Does a stack of two dielectric layers reflect at every angle up to 90°?

An infinite stack of period 1 has thicknesses d = 0.8 and 0.2 and permittivities ε = 4 and 20. Let ν be the period over the vacuum wavelength, and λ = (2πν)². Light that has angle θ in vacuum obeys −(p u′)′ = λ w u, with p = 1 and w = ε − sin²θ for TE waves, or p = 1/ε and w = 1 − sin²θ/ε for TM waves. The first gap runs from ν₁ to ν₂. Is any frequency in it for both polarizations and all θ ≤ 90°?

Bounds are rounded outwards (lower ones down, upper ones up). Percentages come from the printed numbers.

As θ grows w falls, so by min–max every edge rises, and only ν₂ at 0° and ν₁ at 90° matter. At 0° the two polarizations have the same bands, so start there with TE. The edges are the two lowest antiperiodic eigenvalues λⱼ = 1/xⱼ, and by Hadamard's theorem the period's transfer matrix has (2 + tr T)/4 = Π(1 − λxⱼ). A layer with r = d/p, m = wd and φ² = λrm multiplies (u, pu′) by [[cos φ, r sin φ/φ], [−λm sin φ/φ, cos φ]]. The running product T is a power series with exact rational coefficients, shown here cut short and rounded:

through layer | r | m | T₁₁ | T₁₂ | T₂₁ | T₂₂
1 | 0.8 | 3.2 | 1 − 1.28λ + 0.27307λ² | 0.8 − 0.34133λ | −3.2λ + 1.3653λ² | 1 − 1.28λ + 0.27307λ²
2 | 0.2 | 4 | 1 − 2.32λ + 1.1701λ² | 1 − 0.944λ | −7.2λ + 8.2987λ² | 1 − 4.88λ + 2.6037λ²

The full, unrounded product has
(2 + tr T)/4 ≈ 1 − 1.8 λ + 0.9434667 λ² − 0.1958485 λ³ + 0.02176225 λ⁴ − 0.001504546 λ⁵ + …

The xⱼ are the Green's operator's eigenvalues, all positive, and Newton's identities give its traces sₙ = Σ xⱼⁿ:
s₁ = Σr Σm/4 = 1×7.2/4 = 1.8
s₂ ≈ 1.8 s₁ − 0.9434667 × 2 ≈ 1.353067
s₃ ≈ 1.8 s₂ − 0.9434667 s₁ + 0.1958485 × 3 ≈ 1.324826
s₄ ≈ 1.8 s₃ − 0.9434667 s₂ + 0.1958485 s₁ − 0.02176225 × 4 ≈ 1.373591
s₅ ≈ 1.8 s₄ − 0.9434667 s₃ + 0.1958485 s₂ − 0.02176225 s₁ + 0.001504546 × 5 ≈ 1.455881

Since x₁ ≤ s₁, ν₁ ≥ 0.118 (Lyapunov, Krein). The ratio sₙ/sₙ₋₁ bounds x₁ from below, being a weighted mean of the xⱼ. Likewise the roots of (s₃ − xs₂)(s₅ − xs₄) = (s₄ − xs₃)² are Ritz values, and bound x₁ and x₂ from below. From these s₂ to s₅, x² − 1.45203x + 0.406558 ≈ 0, so x₁ ≥ 1.0732 and x₂ ≥ 0.378. Each leaves less of s₅ for the other: x₁⁵ + x₂⁵ ≤ s₅, with x₂ ≤ x₁, gives x₁ ≤ 1.0769 and x₂ ≤ 0.504. The exact traces confirm all four. Without rounding, in terms of ν = 1/(2π√x), and ending at other traces, against a true gap of about 0.089631 (uncertified, from the roots of 2 + tr T):

last trace | ν₁ | ν₂ | share of the gap proved
1 | ≥ 0.118 | ≥ 0.167 | none
2 | [0.147, 0.184] | ≥ 0.175 | none
3 | [0.1518, 0.1609] | ≥ 0.186 | 28.0%
4 | [0.1529, 0.1554] | [0.200, 0.378] | 49.8%
5 | [0.15337, 0.15364] | [0.224, 0.259] | 78.5%
6 | [0.153435, 0.153454] | [0.2385, 0.2454] | 94.9%
7 | [0.1534407, 0.1534420] | [0.2422, 0.2435] | 99.0%
8 | [0.1534411, 0.1534412] | [0.24293, 0.24314] | 99.8%
9 | [0.1534411, 0.1534412] | [0.243049, 0.243082] | 99.97%

For TM at 90°:

through layer | r | m | T₁₁ | T₁₂ | T₂₁ | T₂₂
1 | 3.2 | 0.6 | 1 − 0.96λ + 0.1536λ² | 3.2 − 1.024λ | −0.6λ + 0.192λ² | 1 − 0.96λ + 0.1536λ²
2 | 4 | 0.19 | 1 − 3.74λ + 1.6145λ² | 7.2 − 6.5867λ | −0.79λ + 0.62647λ² | 1 − 1.948λ + 0.81404λ²

The full, unrounded product has
(2 + tr T)/4 ≈ 1 − 1.422 λ + 0.60712667 λ² − 0.10315818 λ³ + 0.0093874318 λ⁴ − 0.00053153212 λ⁵ + …

s₁ = Σr Σm/4 = 7.2×0.79/4 = 1.422
s₂ ≈ 1.422 s₁ − 0.60712667 × 2 ≈ 0.80783066
s₃ ≈ 1.422 s₂ − 0.60712667 s₁ + 0.10315818 × 3 ≈ 0.59487561
s₄ ≈ 1.422 s₃ − 0.60712667 s₂ + 0.10315818 s₁ − 0.0093874318 × 4 ≈ 0.46459878
s₅ ≈ 1.422 s₄ − 0.60712667 s₃ + 0.10315818 s₂ − 0.0093874318 s₁ + 0.00053153212 × 5 ≈ 0.37213769

From these s₂ to s₅, x² − 1.130858x + 0.2576292 ≈ 0, so x₁ ≥ 0.81458 and x₂ ≥ 0.316. Then x₁ ≤ 0.81923 and x₂ ≤ 0.423. The exact traces confirm all four. Without rounding, in terms of ν = 1/(2π√x), and ending at other traces, against a true gap of about 0.088573:

last trace | ν₁ | ν₂ | share of the gap proved
1 | ≥ 0.133 | ≥ 0.188 | none
2 | [0.167, 0.212] | ≥ 0.199 | none
3 | [0.173, 0.186] | ≥ 0.208 | 24.8%
4 | [0.1751, 0.1789] | [0.221, 0.426] | 47.5%
5 | [0.17584, 0.17635] | [0.244, 0.284] | 76.4%
6 | [0.175974, 0.176014] | [0.2598, 0.2673] | 94.6%
7 | [0.1759860, 0.1759889] | [0.2637, 0.2650] | 99.0%
8 | [0.1759869, 0.1759872] | [0.26442, 0.26463] | 99.8%
9 | [0.1759869, 0.1759870] | [0.264537, 0.264572] | 99.97%

So ν₁ at 90° lies in [0.1759869, 0.1759870] for TM, and nine traces likewise put it in [0.16086, 0.16087] for TE, against [0.243049, 0.243082] for ν₂ at 0°. Hence 0.1759870 < ν < 0.243049 is in the gap throughout, which is 75% of the gap proved at 0°.